Ground-state bootstrap of coupled anharmonic modes

On the whole of ℝ², with ħ = 1, H = 0.5p_x² + p_y² + V and
  V = −2x² + 0.25x⁴ − 0.5y² + 0.25y⁴ + 2x²y² + 2xy².
Bound the ground energy E₀ on both sides.

Bounds, including derived ones, are rounded outwards (lower ones down, upper ones up). Widths and growth factors come from the printed numbers, and keep two significant digits.

The ground state is invariant under y → −y. The partial derivatives of V are
  V_x = x³ + 4xy² + 2y² − 4x
  V_y = 4x²y + y³ + 4xy − y
Stationarity, ⟨[H, O]⟩ = 0, gives
  O = xp_x: ⟨p_x²⟩ = ⟨x⁴⟩ + 4⟨x²y²⟩ + 2⟨xy²⟩ − 4⟨x²⟩
  O = yp_y: ⟨p_y²⟩ = 2⟨x²y²⟩ + 0.5⟨y⁴⟩ + 2⟨xy²⟩ − 0.5⟨y²⟩
  O = p_x: ⟨x³⟩ + 4⟨xy²⟩ + 2⟨y²⟩ − 4⟨x⟩ = 0
So E₀ = ⟨ε⟩, with ε = 0.75x⁴ + 6x²y² + 0.75y⁴ + 5xy² − 4x² − y².

Every state has ⟨O†O⟩ ≥ 0, and the ground state also has ⟨O†[H, O]⟩ ≥ 0, as O cannot lower its energy. For O = ∂_x + W, with a polynomial W, these are ⟨P⟩ ≥ 0 and ⟨N⟩ ≥ 0, where
  P = xV_x + W² − W_x, N = ½V_xx − 2WV_x + 0.5W_x² + W_y², and likewise in the other variables, with their own ⟨p²⟩ from above as the first term of P.

From below:
  O = ∂_x + 2.7 − 0.7x² − 0.7y²: P₁ = 1.49x⁴ + 4.98x²y² + 0.49y⁴ + 2xy² − 7.78x² − 3.78y² + 1.4x + 7.29
  O = ∂_y + 1.2y + 0.7xy: P₂ = 2.49x²y² + 0.5y⁴ + 3.68xy² + 0.94y² − 0.7x − 1.2
  ε − 0.5P₁ − P₂ = 0.005x⁴ + 1.02x²y² + 0.005y⁴ + 0.32xy² − 0.11x² − 0.05y² − 2.445
This equals −3.1 + Σ vᵀGv, where the positive pivots of G's Gaussian elimination show that it is a sum of squares:
  v = (y², x², 1), G = [0.005, 0.004, −0.046965; 0.004, 0.005, −0.055; −0.046965, −0.055, 0.655], pivots ≈ 0.0050, 0.0018, 0.045
  v = (xy, y), G = [1.012, 0.16; 0.16, 0.04393], pivots ≈ 1.0, 0.019
Hence E₀ ≥ −3.1.

From above:
  O = ∂_x + 1.6x: N₃ = −3.2x⁴ − 12.8x²y² − 6.4xy² + 14.3x² + 2y² − 0.72
  O = ∂_y + 2y: N₄ = −16x²y² − 4y⁴ − 16xy² + 2x² + 5.5y² + 2x + 3.5
  −ε − 0.24N₃ − 0.21N₄ + 0.11V_x = 0.018x⁴ + 0.432x²y² + 0.09y⁴ + 0.11x³ + 0.336xy² + 0.148x² − 0.415y² − 0.86x − 0.5622
This equals −1.2 + 0.38x²y² + vᵀGv:
  v = (y², x², x, 1), G = [0.09, 0.026, 0.168, −0.2075; 0.026, 0.018, 0.055, −0.092; 0.168, 0.055, 0.332, −0.43; −0.2075, −0.092, −0.43, 0.6378], pivots ≈ 0.090, 0.010, 0.014, 0.025
Hence E₀ ≤ 1.2.

Give weight 1 to x and y and weight 2 to each momentum. Both conditions, for all O up to a total weight, and stationarity, for products of two such O, form a semidefinite program in the moments. Its least and greatest ⟨H⟩ bound E₀, and its duals are checked exactly. The width between the bounds is relative to the zero-point energy, E₀ − min V ≈ 2.84.

constraints | free moments | lower | upper | width | seconds
⟨V⟩ with position moments only | 8 | −4.0001 | none | — | 0.02
weight 2, without ⟨O†[H, O]⟩ ≥ 0 | 7 | −2.79 | none | — | 0.02
weight 2 (8 operators) | 10 | −2.79 | 0.89 | 1.3 | 0.04
weight 3 (16 operators) | 20 | −1.215 | 0.46 | 0.59 | 0.07
weight 4 (30 operators) | 30 | −1.16503 | 0.22 | 0.49 | 0.2
weight 5 (50 operators) | 48 | −1.164065 | −1.1609 | 0.0011 | 0.6
weight 6 (80 operators) | 65 | −1.16405011 | −1.1640446 | 1.9×10⁻⁶ | 2
weight 7 (120 operators) | 93 | −1.16404990 | −1.16404987 | 1.1×10⁻⁸ | 11

Trial states give E₀ ≤ −1.04 (Hartree product) and E₀ ≤ −1.16404989 (44 oscillator states a variable). The bootstrap's upper bound passes the first at weight 5.

With constraints left out at weight 5, each bound's distance from the opposite end of the best interval, [−1.16404990, −1.16404989], grows by the factor in brackets:

restriction | lower | upper
momenta appear in no product | −1.190 (×1700) | 0.65 (×580)
no product of two momenta | −1.16437 (×21) | 0.02 (×380)
⟨O†[H, O]⟩ ≥ 0 only to weight 4, stationarity kept | −1.16503 (×65) | 0.22 (×440)
⟨O†O⟩ only to weight 4 | −1.16417 (×7.9) | −0.40 (×240)
no O of weight 5 acts on y | −1.16458 (×35) | −0.03 (×360)

The same constraints bound other means. The further columns are uncertified.

mean of | certified at weight 5 | a loose optimum at weight 2, without ⟨O†[H, O]⟩ ≥ 0 | Hartree product state
x | [−1.5105, −1.5043] | −0.14 | −1.54
x² | [2.5584, 2.5605] | 3.55 | 2.62
y² | [0.42248, 0.42304] | 0.45 | 0.34
x²y² | [0.8606, 0.8618] | 0.0087 | 0.89
x⁴ | [8.9300, 8.9398] | 14.40 | 9.04
p_x² | [1.0233, 1.0262] | 0.099 | 1.09

The covariance of x² and y² is in [−0.2226, −0.2190], so they are anticorrelated. O = y + 0.47xy + 0.05x²y has zero mean, ⟨O[H, O]⟩ ≤ 0.2367 and ⟨O²⟩ ≥ 0.112, so E₁ − E₀ ≤ 2.114 (diagonalization gives 1.391). The harmonic approximation min V + ½Σω, with min V ≈ −4 and ω ≈ 2.83, 3.74, gives −0.715, which is provably too high.